Moment hierarchy for a Kitaev–Heisenberg-type model on the square-octagon lattice, K = (1, 1), J = −0.3

Spins 1/2 with Pauli matrices σ = (X, Y, Z) sit on the infinite square-octagon lattice (4.8²). Its 2D cell has eight sites (A1 to A8), and A5(0,1) is A5 shifted by (0,1) cells. Each cell's twelve bonds form two symmetry classes:
class 1, K₁ = 1: x-bonds A1–A8, A2–A5, A3–A4, A6–A7; y-bonds A1–A3, A2–A7, A4–A8, A5–A6 (making squares)
class 2, K₂ = 1: z-bonds A1–A2, A3–A5(0,1), A4–A6(1,1), A7–A8(−1,0) (making dimers)
H = Σ K σᵞᵢσᵞⱼ + J Σ σᵢ·σⱼ counts each bond once, with J = −0.3. Here γ is the bond's own axis. Bound the ground-state energy per site, e.

Bounds and proved ranges are rounded outwards (lower ends down, upper ends up), and a tiny safety margin can shift even round values. Gaps and percentages come from the printed numbers.

Let k₁, k₂ be the means of ⟨σᵞσᵞ⟩ over each class and c₁, c₂ those of ⟨σ·σ⟩ over each class. Then e = k₁ + 0.5 k₂ − 0.3 c₁ − 0.15 c₂. A symmetry that permutes the bonds' axes permutes X, Y and Z with them, by a rotation that includes time reversal if the permutation is odd. One bond is diagonal in Bell states, with levels −0.1, −1.3, 0.7, 0.7. Term by term, e ≥ −(3/2) × 1.3 = −1.9500.

Any state bounds e from above. These repeat a unit along the given cell vectors, perhaps with commuting or disjoint gates on top, so that interval arithmetic can evaluate them on the infinite lattice.
optimized unit | repeated by | e ≤
eight unentangled spins | (1,0) (0,1) | −0.65 + 10⁻⁶
eight spins with 12 commuting gates exp(−iθSᶻSᶻ), one a bond, in local axes | (1,0) (0,1) | −0.9021
one 16-site cluster | (1,1) (1,−1) | −0.9319
one 16-site cluster joined by three 4-site gates | (1,1) (1,−1) | −0.9535

The matrix ⟨P†Q⟩ over any list of operators is positive semidefinite in every state. A ground state averaged over symmetries keeps its energy, so entries can be equated under translations and 16 point operations, and many vanish or coincide by spin symmetries and time reversal. Optimizing over the remaining entries, or moments, is a semidefinite program, whose dual certificate is verified in interval arithmetic. The list is centred on A1, with 1 included, and reach is the sum of an operator's sites' distances from the centre, in bonds. For example, with A1, A8, A3, A2 as sites 0 to 3, the matrix's real part includes
P \ Q | X₀ | X₁ | X₂ | iZ₀Y₂ | iZ₀Y₃
X₀ | 1 | k₁ | ⟨X₀X₂⟩ | k₁ | ⟨Y₀Y₃⟩
X₁ | k₁ | 1 | ⟨X₁X₂⟩ | 0 | 0
X₂ | ⟨X₀X₂⟩ | ⟨X₁X₂⟩ | 1 | −⟨Z₀Z₂⟩ | 0
iZ₀Y₂ | k₁ | 0 | −⟨Z₀Z₂⟩ | 1 | ⟨Y₂Y₃⟩
iZ₀Y₃ | ⟨Y₀Y₃⟩ | 0 | 0 | ⟨Y₂Y₃⟩ | 1

rung | operators added (how many) | moments | e ≥ | relative gap to −0.9535 | uncertified k₁, k₂, c₁, c₂ | seconds
1 | X, Y, Z to reach 1 (12); H's own bond strings to reach 1 (9) | 10 | −1.1259 | 18% | −0.58, −0.58, 0.58, 0.58 | <0.1
2 | X, Y, Z to reach 4 (84); H's own bond strings to reach 5 (54) | 314 | −1.1259 | 18% | −0.58, −0.58, 0.58, 0.58 | 0.1
3 | other Pauli strings on bonds to reach 3 (54) | 406 | −1.0349 | 8.5% | −0.55, −0.53, 0.51, 0.48 | 0.2
4 | products of spins two steps apart to reach 2 (72) | 833 | −1.0249 | 7.5% | −0.55, −0.51, 0.51, 0.47 | 0.6
5 | three-spin products to reach 2 (81) | 1254 | −1.0221 | 7.2% | −0.55, −0.51, 0.51, 0.46 | 1
6 | X, Y, Z to reach 5 (123); H's own bond strings to reach 9 (153); other Pauli strings on bonds to reach 7 (198); products of spins two steps apart to reach 4 (180); three-spin products to reach 5 (351) | 6681 | −0.9978 | 4.6% | −0.55, −0.47, 0.51, 0.40 | 80
Three-spin products live on connected triples.

Starting from rung 5's −1.0221, each group of operators is either dropped or extended by one shell, and the extensions' gains were used to choose rung 6:
operators | e ≥ if dropped | next reach (how many) | moments | e ≥ if extended
X, Y, Z | −1.0385 | 5 (123) | 1713 | −1.0201
H's own bond strings | −1.0228 | 7 (99) | 1664 | −1.0180
other Pauli strings on bonds | −1.0342 | 5 (108) | 1641 | −1.0153
products of spins two steps apart | −1.0297 | 4 (180) | 2276 | −1.0190
three-spin products | −1.0249 | 3 (243) | 1580 | −1.0121
Dropping X, Y, Z costs most, 0.0164 or 24% of that rung's gap. Of the extensions that were run, that of three-spin products gains most, 0.01 or 15% of that rung's gap.

Rung 6 raises the −1.9500 found by hand to −0.9978, with a separate certificate that isn't printed. So −0.9978 ≤ e ≤ −0.9535, which is 0.3035 to 0.3478 below the unentangled state's −0.65. Diagonalizing 16 sites with periods (1,1) (1,−1) gives an uncertified −0.9912. Minimizing and maximizing a mean under rung 5 and e ≤ −0.9535 bounds it too.
symmetry-averaged mean | rung 6, uncertified | best trial state | proved range
k₁ | −0.547 | −0.489 | −0.684 to −0.299
k₂ | −0.474 | −0.525 | −0.847 to −0.113
c₁ | 0.512 | 0.663 | not run
c₂ | 0.405 | 0.020 | −0.475 to 0.947

At other values of J, rung 5 and a state with commuting gates, its repeating unit and angles chosen afresh for each row, give these bounds, beside the rung's uncertified means:
J | e ≥ | e ≤ | relative gap | k₁ | k₂ | c₁ | c₂
−0.9 | −1.5024 | −1.3200 | 14% | −0.50 | −0.46 | 0.58 | 0.55
−0.7 | −1.3350 | −1.1781 | 13% | −0.52 | −0.48 | 0.56 | 0.52
−0.5 | −1.1749 | −1.0382 | 13% | −0.53 | −0.50 | 0.53 | 0.50
−0.1 | −0.8826 | −0.7749 | 14% | −0.56 | −0.52 | 0.45 | 0.36
0.1 | −1.0469 | −0.9182 | 14% | −0.56 | −0.52 | −1.56 | −1.37
0.5 | −1.9710 | −1.7382 | 13% | −0.55 | −0.51 | −1.60 | −1.47